The transverse-field Ising model on an 8-site fragment of the face-centred cubic lattice, at Γ = 0.5

With Pauli matrices on 8 sites, H = C − Γ Σ Xᵢ and C = Σ J ZᵢZⱼ over 12 bonds:
J = −1 on 1–3, 1–4, 1–6, 2–5, 2–7, 2–8, 3–4, 4–5, 4–6, 5–7, 6–7, 7–8
Bound the lowest energy E₀.

Bounds are rounded outwards (lower ones down, upper ones up), and the values g(b) are rounded down before they are summed. Errors come from the printed bounds.

C is least, −12, in 2 configurations, such as all up. So −12 − 8×0.5 = −16 ≤ E₀ ≤ −12. Give each site half of its bonds' energy, of size at most ½Σ|J|. Xᵢ anticommutes with that, so E₀ ≥ −2×√(0.5² + 1²) − 4×√(0.5² + 1.5²) − 2×√(0.5² + 2²) ≥ −12.684.

No off-diagonal element is positive, so E₀ ≥ min Hψ/ψ over configurations, for any ψ > 0 (Barta). Take ψ = r^(C/2) with r = 0.53. If flipping site i raises C by 2bᵢ, then Hψ/ψ = Σ g(bᵢ) with g(b) = −b/2 − 0.5×0.53ᵇ, which is at least −2.04 at b = 4, −1.575 at 3, −1.141 at 2, −0.765 at 1, −0.5 at 0, −0.444 at −1, −0.78 at −2, −1.859 at −3, −4.337 at −4. The worst configuration at each value of C:
C | configurations | down spins of the worst | Hψ/ψ
−12 | 2 | {} | 2g(4) + 4g(3) + 2g(2) ≥ −12.662
−8 | 6 | {3} | g(4) + 3g(3) + 2g(2) + g(1) + g(−2) ≥ −10.592
−6 | 16 | {1} | g(4) + 2g(3) + 2g(2) + g(1) + g(0) + g(−3) ≥ −10.596
−4 | 24 | {4} | g(4) + g(3) + g(2) + 3g(1) + g(0) + g(−4) ≥ −11.888
−2 | 40 | {3,6} | 2g(3) + 2g(2) + g(0) + g(−1) + g(−2) + g(−3) ≥ −9.015
0 | 56 | {3,7} | g(2) + 4g(1) + g(0) + g(−2) + g(−4) ≥ −9.818
2 | 64 | {2,4} | g(2) + 2g(1) + 2g(0) + g(−1) + g(−3) + g(−4) ≥ −10.311
4 | 38 | {4,7} | 2g(1) + 2g(0) + 2g(−1) + 2g(−4) ≥ −12.092
6 | 8 | {1,4,7} | g(1) + g(0) + 2g(−1) + 2g(−2) + g(−3) + g(−4) ≥ −9.909
8 | 2 | {1,2,4,7} | 2g(−1) + 4g(−2) + 2g(−3) ≥ −7.726
So Barta's bound is E₀ ≥ −12.662.

The eigenvector certifies −12.35456 ≤ E₀ ≤ −12.35455. It has mean X ≈ 0.18, and weight ≈ 0.94 on the 2 minima of C. Optimized Barta and Rayleigh bounds, with sizes counted after symmetry, and errors from that upper end relative to the 0.35455 that it gains below −12:
  log ψ ∝ C (1 parameter): −12.640 (81%) and −12.202 (43%)
  a weight per bond (6 parameters): −12.472 (33%) and −12.250 (29%)
  + ZᵢZⱼ at distance 2 (12 parameters): −12.381 (7.5%) and −12.328 (7.5%)
  + all ZᵢZⱼ (16 parameters): −12.371 (4.6%) and −12.340 (4.1%)
  + any function of each bᵢ (20 parameters, 0.1 s): −12.3584 (1.1%) and −12.3520 (0.72%)
Minimizing ⟨H⟩ subject only to ⟨O†O⟩ ≥ 0 needs no enumeration. It gives −12.423 (19%; 52 moments) with O spanned by 1 and single Paulis, −12.423 (19%; 109 moments) with bond ZZ too and −12.35547 (0.26%; 638 moments, 0.4 s) with all bond strings.

The two simple lower bounds at other fields, each retuned:
Γ | anticommutation ≥ | r | Barta ≥ | E₀ ≤
0.25 | −12.18 | 0.44 | −12.21 | −12.08
1 | −14.52 | 0.642 | −14.23 | −13.43
3 | −26.96 | 0.8396 | −26.32 | −25.24
10 | −80.95 | 0.9502 | −80.68 | −80.31